Antiferromagnetic spin-1 bosons on the diamond lattice at filling 1

Each site of the infinite diamond lattice holds any number of spin-1 bosons, with Cartesian components a, b, c, total number n and total spin S. A site has 4 neighbours.
H = −Σ_⟨ij⟩ K_ij + Σ u_i, with K_ij = a_i†a_j + b_i†b_j + c_i†c_j + h.c. and u = 20n(n − 1) + 2(S² − 2n).
Bound e, the lowest energy per site at mean density ⟨n⟩ = 1.

Bounds and percentage ranges are rounded outwards (lower ends down, upper ends up). Gaps and other percentages come from the printed numbers.

Anderson's bound writes H as a sum of overlapping cluster Hamiltonians h, each at least its lowest level. A chemical potential handles the density: replacing u by v = u − 2.2n shifts e by −2.2. Each h conserves N = Σ n, so small N can be diagonalized (levels at or near the minimum are rounded down, to certified floors). For the tail of large N, h is bounded by a sum of one-site floors, since ±K_ij ≤ n_i + n_j, and S² ≥ 0 gives u ≥ −24n + 20n².
A bond has h = −K₁₂ + ¼(v₁ + v₂). For N = 0…2 the lowest levels are 0, −1.55, −1.5722. For whole n the floor is 5n² − 7.55n ≥ 8n − 11.1 on each end, so h ≥ 8N − 22.2, which is at least 1.8 from N = 3 on. So e ≥ 2.2 + 2 × (−1.5722) ≥ −0.945.

Trial states bound e from above. The best Gutzwiller product of one-site states that was found has n = 1. On-site energy 0 and hopping 0 give e ≤ 0.000. Products of clusters of 2 sites, holding 1/4 of the bonds, give −0.062. A pair gas starts from n = 1 everywhere, each site in its lowest state, with energy 0. Exciting a bond to the normalized first-order correction to its two sites costs Δ = 38.17, with matrix element τ = 1.976. Let ψ be the square root of a distribution that excites disjoint bonds with weight y² each, y = 0.051. As ψ ≥ 0 and no off-diagonal element of H is positive, other hops can be dropped, and a bond that is excited with probability w adds at most w(Δ − 2τ/y). The monomer–dimer recursion gives w ≥ 0.002554. With 2 bonds per site that adds at most −0.200, so e ≤ −0.200.

In the table, a cluster's bonds first have equal weights within a class, each with its share of its ends. Then each u, n and bond gets its own weight. The chemical potential is optimized for every entry. Sectors up to the listed N are certified one by one, on symmetric states, which hold the lowest level by Perron–Frobenius. A star is all the bonds at one site. Gaps from the reweighted bounds to −0.200 are relative to T = 0.396, the size of the retained hopping energy in the pair gas.
clusters | sites | N ≤ | states in the largest sector | e ≥ (equal) | e ≥ (reweighted) | gap | seconds
bonds | 2 | 11 | 2184 | −0.945 | −0.945 | 188% | 0.2
pairs of adjacent bonds | 3 | 6 | 1561 | −0.588 | −0.514 | 79% | 0.3
stars | 5 | 11 | 240312 | −0.358 | −0.283 | 21% | 150

Once averaged over the lattice's symmetries, a state has the same ⟨n⟩, ⟨u⟩ and ⟨K⟩ throughout each class, and reweighting exploits that. The optimum of the equally weighted stars has these uncertified averages:
part | averages | its best share of the class's u or K
α: 1 site of degree 4 | ⟨n⟩ = 1.00, ⟨u⟩ = 0.57 | 0.84
β: 4 sites of degree 1 | ⟨n⟩ = 1.00, ⟨u⟩ = 0.19 | 0.16
4 bonds α–β | ⟨K⟩ = 0.37 | 1.00
After reweighting, ⟨u⟩ = 0.36 on sites and ⟨K⟩ = 0.32 on bonds. Leaving the weights of n or of u unoptimized gives −0.318 or −0.358. With all weights free, also making equivalent sites agree on every P(n) up to n = 4 gives −0.281. At the reweighted optimum (−0.283) the 5-site cluster has N = 5. Thus −0.281 ≤ e ≤ −0.200, and the Gutzwiller bound is too high by 50% to 71% of T.

With the hopping scaled by s, using reweighted pairs of adjacent bonds:
s | e ≥ | Gutzwiller e ≤
1/4 | −0.030 | 0.000
1/2 | −0.122 | 0.000
3/4 | −0.282 | 0.000
5/4 | −0.819 | 0.000
3/2 | −1.196 | 0.000
2 | −2.149 | −0.197
As e is concave in s, the true hopping energy at s = 1 is at least (−2.149 + 0.2)/1 = −1.949 and at most (−0.2 + 0.03)/0.75 < −0.226.